Nine spin-polarized electrons on Haldane's sphere at 2l = 17 with gate-screened repulsion in the n = 2 level

N = 9 spin-polarized electrons share the 18 orbitals of one Landau level on a sphere, a finite shell with l = 17/2. That is one flux quantum above the value 2l = (5/3) N + 1 of Jain's ν = 3/5 state. With n_m the number of pairs of angular momentum 2l − m (m odd), and Haldane's pseudopotentials V_m as coefficients,
H = 0.1514 n₁ + 0.1432 n₃ + 0.1064 n₅ + 0.0559 n₇ + 0.0378 n₉ + 0.0292 n₁₁ + 0.0247 n₁₃ + 0.0224 n₁₅ + 0.0215 n₁₇.
These are the rounded values for 1/r − 1/√(r² + 4) (in units of e²/εℓ) in the n = 2 Landau level, with r the chord in magnetic lengths ℓ and radius √(13/2). There is no neutralizing background. Bound the ground-state energy E.

Bounds are rounded outwards (lower ones down, upper ones up), and the certificate's constant down. Gaps come from the printed numbers, and the shares of the excess are rounded to sum to 100%.

The 9 numbers n_m ≥ 0 sum to 36. Spread evenly over the pair states they give 3.379, the mean energy of all 48,620 states. The occupations 110000001111111000 of the L_z orbitals give E ≤ 3.150. An unrestricted determinant (0.2 s) gives E ≤ 3.142. The best vector in 1,667 occupation states (0.1 s) gives E ≤ 3.079. Gaps to the best upper bound are given as shares of the 0.300 gained below that mean.

Minimizing ⟨H⟩ over mean n_m, under conditions that every state obeys, bounds E from below. The rank-k density multipole has the square G_k = 9 + 2 Σ R_k(m) n_m ≥ 0, where the 6j symbol in R_k(m) = 18(−1)^m{17/2 17/2 17−m; 17/2 17/2 k} makes it a polynomial in x = (17 − m)(18 − m)/161.5 − 1: R₁ = x, R₂ = (969 x² + 6 x − 323)/640.
With G₁ alone, the minimum 2.676 has n₁ = 167/24 and n₇ = 697/24, where R₁ ≈ 0.684, −0.319 and G₁ = 0. Dually, with rounded multipliers, every V_m ≥ 0.0862 + 0.0952 R₁, and Σ R_k n_m ≥ −4.5, so E ≥ 36·0.0862 − 4.5·0.0952 ≥ 2.674.
With G₁ and G₂ alone, the minimum 2.718 has n₁ ≈ 9.25, n₇ ≈ 16.99 and n₉ ≈ 9.76, where R₂ ≈ 0.211, −0.354, −0.045 and G₁ = G₂ = 0. Dually, again with rounded multipliers, every V_m ≥ 0.0879 + 0.0897 R₁ + 0.0097 R₂, so E ≥ 36·0.0879 − 4.5·0.0994 ≥ 2.717.
With G₁, …, G₄ alone, the minimum 2.728 has n₁ ≈ 9.07, n₇ ≈ 19.28, n₉ ≈ 6.92 and n₁₇ ≈ 0.722, where R₄ ≈ −0.440, 0.066, −0.361, 1.000 and G₁ = G₂ = G₄ = 0.
With G₁, …, G₅ alone, the minimum 2.916 has n₁ ≈ 6.84, n₃ ≈ 5.07, n₇ ≈ 16.93 and n₁₁ ≈ 7.17, where R₅ ≈ −0.465, 0.353, −0.360, 0.417 and G₁ = G₄ = G₅ = 0.
Each row gives the bound, and the multipole that its minimum violates most, both from unrounded n_m.
conditions | E ≥ | gap | worst multipole | time
G_k, k ≤ 1 | 2.676 | 134% | G₅ = −18 | <1 ms
G_k, k ≤ 2 | 2.718 | 120% | G₅ = −12 | <1 ms
G_k, k ≤ 3 | 2.718 | 120% | G₅ = −12 | <1 ms
G_k, k ≤ 4 | 2.728 | 117% | G₅ = −15 | <1 ms
G_k, k ≤ 5 | 2.916 | 54% | G₉ = −7.3 | <1 ms
G_k, k ≤ 6 | 2.916 | 54% | G₉ = −7.3 | 1 ms
G_k, k ≤ 8 | 2.916 | 54% | G₉ = −7.3 | 2 ms
G_k, k ≤ 10 | 2.936 | 48% | all ≥ 0 | 2 ms
Onsager's choice, subtracting the potential's own multipole expansion, gives 2.126 (gap 318%).

A rounded certificate for the full linear program subtracts
0.053 G₁ + 0.0025 G₂ + 0.0112 G₄ + 0.0163 G₅ + 0.0029 G₉
from H, leaving the constant −0.77310 and pair energies ≥ 0.10296. So E ≥ 36·0.10296 − 0.77310 ≥ 2.933. The best trial state's excess of 0.146 over that sits, by unrounded values, in G₅ (43%), G₄ (26%), n₁₅ (11%), G₉ (8%) and G₂ (6%), with the other 6% in smaller terms. The unrounded certificate, which isn't printed, proves the stronger 2.936.

For cubic O, O†O + OO† has no three-body part, so it constrains the n_m too. Its positivity for O = a†a†a† (T1: 21 blocks up to 3×3, 30 ms) gives 3.014 (gap 22%). Adding O = a†a†a (T2: 25 blocks up to 9×9, 90 ms) gives 3.032 (gap 16%). In all, 3.032 ≤ E ≤ 3.079, with the lower bound from the run with T2, whose own certificate isn't printed.

The mean n_m at each optimum, and the structure factor from all the unrounded n_m (uncertified):
m | x | spread evenly | linear program | + T1, T2 | best trial
1 | 0.68 | 7.76 | 6.97 | 6.89 | 6.66
3 | 0.30 | 6.82 | 3.81 | 4.27 | 5.18
5 | −0.03 | 5.88 | 2.73 | 4.87 | 4.98
7 | −0.32 | 4.94 | 13.21 | 9.21 | 7.97
9 | −0.55 | 4.00 | 4.06 | 4.75 | 4.55
11 | −0.74 | 3.06 | 5.21 | 4.07 | 4.05
13 | −0.88 | 2.12 | 0 | 1.40 | 1.69
15 | −0.96 | 1.18 | 0 | 0.54 | 0.92
17 | −1.00 | 0.24 | 0 | 0.01 | 0.002
G_k/9 for k = 1, …, 12, linear program: 0, 0, 2.03, 0, 0, 0.80, 1.01, 0.48, 0, 1.26, 1.43, 0.22.
+ T1, T2: 0.00, 0.26, 1.48, 0.28, 0.26, 0.60, 0.83, 0.56, 0.46, 0.89, 0.94, 0.41.
Best trial: 0.01, 0.37, 1.19, 0.37, 0.43, 0.62, 0.78, 0.53, 0.47, 0.76, 0.87, 0.40.

Adding ⟨H⟩ ≤ 3.079 and extremizing each quantity proves that every ground state has 5.73 ≤ ⟨n₁⟩ ≤ 8.81, 3.24 ≤ ⟨n₃⟩ ≤ 6.66, 5.17 ≤ ⟨G₃⟩ ≤ 13.67 and G₁ ≤ 0.993. As L(L + 1) = 80.75 G₁, its angular momentum is L ≤ 15/2, out of a possible 81/2.